A ladder of bounds on the lowest ¹A₁g, ³T₁u and ¹T₁u levels of H₇⁵⁺ (centred octahedron, R = 2 bohr)

Two electrons move in the continuum around fixed nuclei: H(2) and H(3) are the poles of a regular octahedron and H(4), H(5), H(6) and H(7) go round its equator, all at a distance R from H(1) at its centre, where R = 2. In atomic units Ĥ = h₁ + h₂ + 1/r₁₂, with h = −∇²/2 − 1/r_H(1) − 1/r_H(2) − 1/r_H(3) − 1/r_H(4) − 1/r_H(5) − 1/r_H(6) − 1/r_H(7). Energies omit the nuclear repulsion, 6·1/2 + 12·1/2.828 + 3·1/4 ≈ 7.993. The point group is Oh, with H(1) at (0, 0, 0) and H(2) at (0, 2.00, 0) and the others placed by symmetry. In each of the sectors ¹A₁g (totally symmetric), ³T₁u (transforming like z) and ¹T₁u, the levels are E₀ ≤ E₁ ≤ …, with each multiplet counted once. Enclose E₀.

Bounds are rounded outwards (lower ones and ρ down, upper ones up). Percentage gaps come from the printed numbers.

The simplest bound unites the centres. With the hydrogen-like g_A = −∇²/2 − 7/r_A, h = (1/7)g_H(1) + (1/7)g_H(2) + (1/7)g_H(3) + (1/7)g_H(4) + (1/7)g_H(5) + (1/7)g_H(6) + (1/7)g_H(7), so dropping the repulsion and filling each g's shells gives at least −49 for singlets (1s²) and −30.625 for triplets (1s 2s). The states of h below −1.47 are counted by the eigenvalues above 1 of its Birman–Schwinger kernel. Expanding that in 980 Sturmians, with a bound on the rest, shows that eigenvalue number 17 is at most 0.973, so there are only 16: 2×a₁g + 3×t₁u + eg + t₂g. Gaussian orbitals |i⟩ approximate those, and a₁g + t₂g + t₁u more, marked °, allow for correlation. Bounds on their residuals prove h ≥ Σ eᵢ|i⟩⟨i| − 1.47(1 − P), where P projects on all 23. These are the main ones used below, with their radius about the centre of charge, their mean inverse distance from each kind of centre (which shows where they sit) and their e:

orbital | √⟨r²⟩ | ⟨1/r_H(1)⟩ | ⟨1/r_H(2)⟩ | e
1a₁g | 1.36 | 1.15 | 0.50 | −3.452
1t₁u | 2.01 | 0.59 | 0.50 | −2.683
1eg | 2.31 | 0.49 | 0.52 | −2.287
2a₁g | 2.30 | 0.86 | 0.45 | −2.254
2t₁u | 2.9 | 0.48 | 0.40 | −1.570
3t₁u | 3.3 | 0.36 | 0.35 | −1.522
3a₁g° | 2.8 | 0.87 | 0.44 | −1.336

¹A₁g has 3·4/2 (a₁g⊗a₁g) + 4·5/2 (t₁u⊗t₁u) + 1·2/2 (eg⊗eg) + 2·3/2 (t₂g⊗t₂g) = 20 configurations. ³T₁u has 3·4 (a₁g⊗t₁u) + 4·1 (t₁u⊗eg) + 4·2 (t₁u⊗t₂g) = 24 configurations. ¹T₁u has 3·4 (a₁g⊗t₁u) + 4·1 (t₁u⊗eg) + 4·2 (t₁u⊗t₂g) = 24 configurations. Without repulsion a configuration has its bare energy, the sum of its e. A state with an electron outside P is only known to lie above −3.452 − 1.47 = −4.922, a ceiling on every bound from these orbitals. Bazley's projection restores part of the repulsion: by Cauchy–Schwarz, 1/r₁₂ is at least the operator that is (Q r₁₂ Q)⁻¹ on a set Q of configurations and 0 elsewhere, so that replacement lowers every level.

Alone in Q, a configuration is lifted by 1/⟨r₁₂⟩, which is less than its true ⟨1/r₁₂⟩, while the others stay at their bare energies. The lowest few are:

sector | configuration | bare | ⟨r₁₂⟩ | bare + 1/⟨r₁₂⟩ | ⟨1/r₁₂⟩
¹A₁g | (1a₁g)² | −3.452 − 3.452 = −6.904 | 1.752 | −6.33 | 0.748
¹A₁g | 1a₁g 2a₁g | −3.452 − 2.254 = −5.706 | 2.355 | −5.28 | 0.661
¹A₁g | (1t₁u)² | −2.683 − 2.683 = −5.366 | 2.519 | −4.97 | 0.594
¹A₁g | 1a₁g 3a₁g° | −3.452 − 1.336 = −4.788 | 2.817 | −4.43 | 0.551
³T₁u | 1a₁g 1t₁u | −3.452 − 2.683 = −6.135 | 2.521 | −5.74 | 0.453
³T₁u | 1a₁g 2t₁u | −3.452 − 1.570 = −5.022 | 3.000 | −4.69 | 0.401
³T₁u | 1a₁g 3t₁u | −3.452 − 1.522 = −4.974 | 3.373 | −4.68 | 0.344
³T₁u | 1t₁u 1eg | −2.683 − 2.287 = −4.970 | 3.366 | −4.67 | 0.340
¹T₁u | 1a₁g 1t₁u | −3.452 − 2.683 = −6.135 | 1.998 | −5.63 | 0.634
¹T₁u | 1a₁g 2t₁u | −3.452 − 1.570 = −5.022 | 2.948 | −4.68 | 0.463
¹T₁u | 1a₁g 3t₁u | −3.452 − 1.522 = −4.974 | 3.361 | −4.68 | 0.364
¹T₁u | 1t₁u 1eg | −2.683 − 2.287 = −4.970 | 2.220 | −4.52 | 0.656

With Q made of all configurations of the lowest orbitals (24 s in all), each sector's first two levels are bounded as follows:

orbitals | size of Q in ¹A₁g | E₀ ≥ | E₁ ≥ | size of Q in ³T₁u | E₀ ≥ | E₁ ≥ | size of Q in ¹T₁u | E₀ ≥ | E₁ ≥
1 | 1 | −6.334 | −5.706 | 0 | −6.135 | −5.022 | 0 | −6.135 | −5.022
4 | 2 | −6.314 | −5.706 | 1 | −5.739 | −5.022 | 1 | −5.635 | −5.022
6 | 3 | −6.313 | −5.706 | 2 | −5.735 | −5.022 | 2 | −5.622 | −5.022
7 | 5 | −6.286 | −5.214 | 3 | −5.725 | −5.022 | 3 | −5.622 | −5.022
16 | 11 | −6.279 | −5.204 | 12 | −5.714 | ceiling | 12 | −5.598 | ceiling
17 | 14 | −6.275 | −5.178 | 15 | −5.713 | ceiling | 15 | −5.598 | ceiling
23 | 20 | −6.269 | −5.170 | 24 | −5.710 | ceiling | 24 | −5.590 | ceiling

For a normalized ψ of K symmetrized correlated Gaussians, λ = ⟨Ĥ⟩ is an upper bound and r = (Ĥ − λ)ψ is the residual. If λ < ρ ≤ E₁, then (Ĥ − E₀)(Ĥ − ρ) ≥ 0, which gives Temple's E₀ ≥ λ − ‖r‖²/(ρ − λ). Even with half its kinetic energy, h is certified to stay above −4.2. So with T the electrons' kinetic energy and any s > 0, Ĥ + c ≥ (T + s)/2 for c = 8.4 + s/2. Dividing the product by Ĥ + c discounts the residual's short wavelengths, and gives the weighted bound E₀ ≥ λ − μ(ρ + c)/(ρ − λ) for a certified μ ≥ 2⟨r|(T + s)⁻¹|r⟩. Both norms are rounded up far enough to cover the rounding of λ.

¹A₁g has ρ = −5.17, s = 1 and c = 8.9:

K | λ | ‖r‖² | μ | Temple's bound | weighted bound | seconds
1 | −6.140 | 0.999 | 0.198 | −7.17 | −6.902 | 0.5
2 | −6.205 | 0.882 | 0.0837 | −7.058 | −6.507 | 0.7
4 | −6.2332 | 0.602 | 0.0254 | −6.800 | −6.3224 | 1.8
8 | −6.2404 | 0.362 | 0.00716 | −6.579 | −6.2654 | 5.0
16 | −6.24298 | 0.206 | 0.00133 | −6.435 | −6.24761 | 18
32 | −6.243427 | 0.0829 | 0.000148 | −6.3207 | −6.243942 | 59

In the last row ρ − λ = 1.073427, so the weighted bound subtracts 0.000148·3.73/1.073427 ≤ 0.000515.

³T₁u has ρ = −4.922, s = 1 and c = 8.9:

K | λ | ‖r‖² | μ | Temple's bound | weighted bound | seconds
1 | −5.574 | 0.886 | 0.205 | −6.94 | −6.825 | 0.2
2 | −5.629 | 0.809 | 0.123 | −6.78 | −6.322 | 0.4
4 | −5.677 | 0.707 | 0.0501 | −6.614 | −5.941 | 0.9
8 | −5.6939 | 0.407 | 0.0138 | −6.222 | −5.7651 | 2.3
16 | −5.6990 | 0.216 | 0.00302 | −5.977 | −5.7145 | 7.4
32 | −5.70007 | 0.115 | 0.000547 | −5.848 | −5.70287 | 21
64 | −5.700259 | 0.0481 | 6.76×10⁻⁵ | −5.7621 | −5.700605 | 79

In the last row ρ − λ = 0.778259, so the weighted bound subtracts 6.76×10⁻⁵·3.978/0.778259 ≤ 0.000346.

¹T₁u has ρ = −4.922, s = 1 and c = 8.9:

K | λ | ‖r‖² | μ | Temple's bound | weighted bound | seconds
1 | −5.419 | 1.01 | 0.238 | −7.46 | −7.324 | 0.2
2 | −5.468 | 0.926 | 0.163 | −7.17 | −6.656 | 0.4
4 | −5.532 | 0.827 | 0.0693 | −6.89 | −5.984 | 0.9
8 | −5.555 | 0.545 | 0.0209 | −6.416 | −5.687 | 2.4
16 | −5.5625 | 0.299 | 0.00458 | −6.030 | −5.5910 | 6.5
32 | −5.56410 | 0.132 | 0.000820 | −5.770 | −5.56919 | 22
64 | −5.564376 | 0.0535 | 0.000107 | −5.6477 | −5.565039 | 83

In the last row ρ − λ = 0.642376, so the weighted bound subtracts 0.000107·3.978/0.642376 ≤ 0.000663.

Here are the lower bounds together. In brackets is each one's gap to the best upper bound, relative to the ionization energy (the ion's ground energy, from a separate trial function, less this level's upper bound: −3.451 + 6.243 = 2.792 for ¹A₁g, −3.451 + 5.700 = 2.249 for ³T₁u, −3.451 + 5.564 = 2.113 for ¹T₁u).

method | ¹A₁g | ³T₁u | ¹T₁u
united centres | −49 (1531%) | −30.625 (1108%) | −49 (2056%)
bare | −6.904 (24%) | −6.135 (19%) | −6.135 (27%)
Bazley, one configuration | −6.334 (3.2%) | −5.739 (1.7%) | −5.635 (3.3%)
Bazley, 23 orbitals | −6.269 (0.92%) | −5.710 (0.43%) | −5.590 (1.2%)
Temple | −6.3207 (2.8%) | −5.7621 (2.7%) | −5.6477 (3.9%)
weighted | −6.243942 (0.018%) | −5.700605 (0.015%) | −5.565039 (0.031%)
E₀ ∈ | [−6.243942, −6.243427] | [−5.700605, −5.700259] | [−5.565039, −5.564376]

³T₁u − ¹A₁g is in [0.542822, 0.543683], and the first row whose bound on ³T₁u proves that order is "bare". ¹T₁u − ¹A₁g is in [0.678388, 0.679566], and the first row whose bound on ¹T₁u proves that order is "bare". Adding at least 7.992 for the centres puts ¹A₁g above 1.748, at least 2.748 above separated ground-state H + H + H⁺ + H⁺ + H⁺ + H⁺ + H⁺ (−1/2 − 1/2 = −1). Adding at least 7.992 for the centres puts ³T₁u above 2.291, at least 3.291 above separated ground-state H + H + H⁺ + H⁺ + H⁺ + H⁺ + H⁺. The lowest triplet is ³T₁u, as the same methods give ³Eg ≥ −5.334, ³A₁g ≥ −5.288, ³T₁g ≥ −4.974 and at least −4.922 in every other sector. The last trial functions have these means, which are not bounds (Σ runs over the electrons, and equivalent centres are averaged):

state | kinetic energy | r₁₂ | 1/r₁₂ | Σ1/r_H(1) | Σ1/r_H(2)
¹A₁g | 1.170 | 2.12 | 0.585 | 1.990 | 1.001
³T₁u | 1.476 | 2.72 | 0.414 | 1.629 | 0.994
¹T₁u | 1.506 | 2.34 | 0.515 | 1.661 | 0.987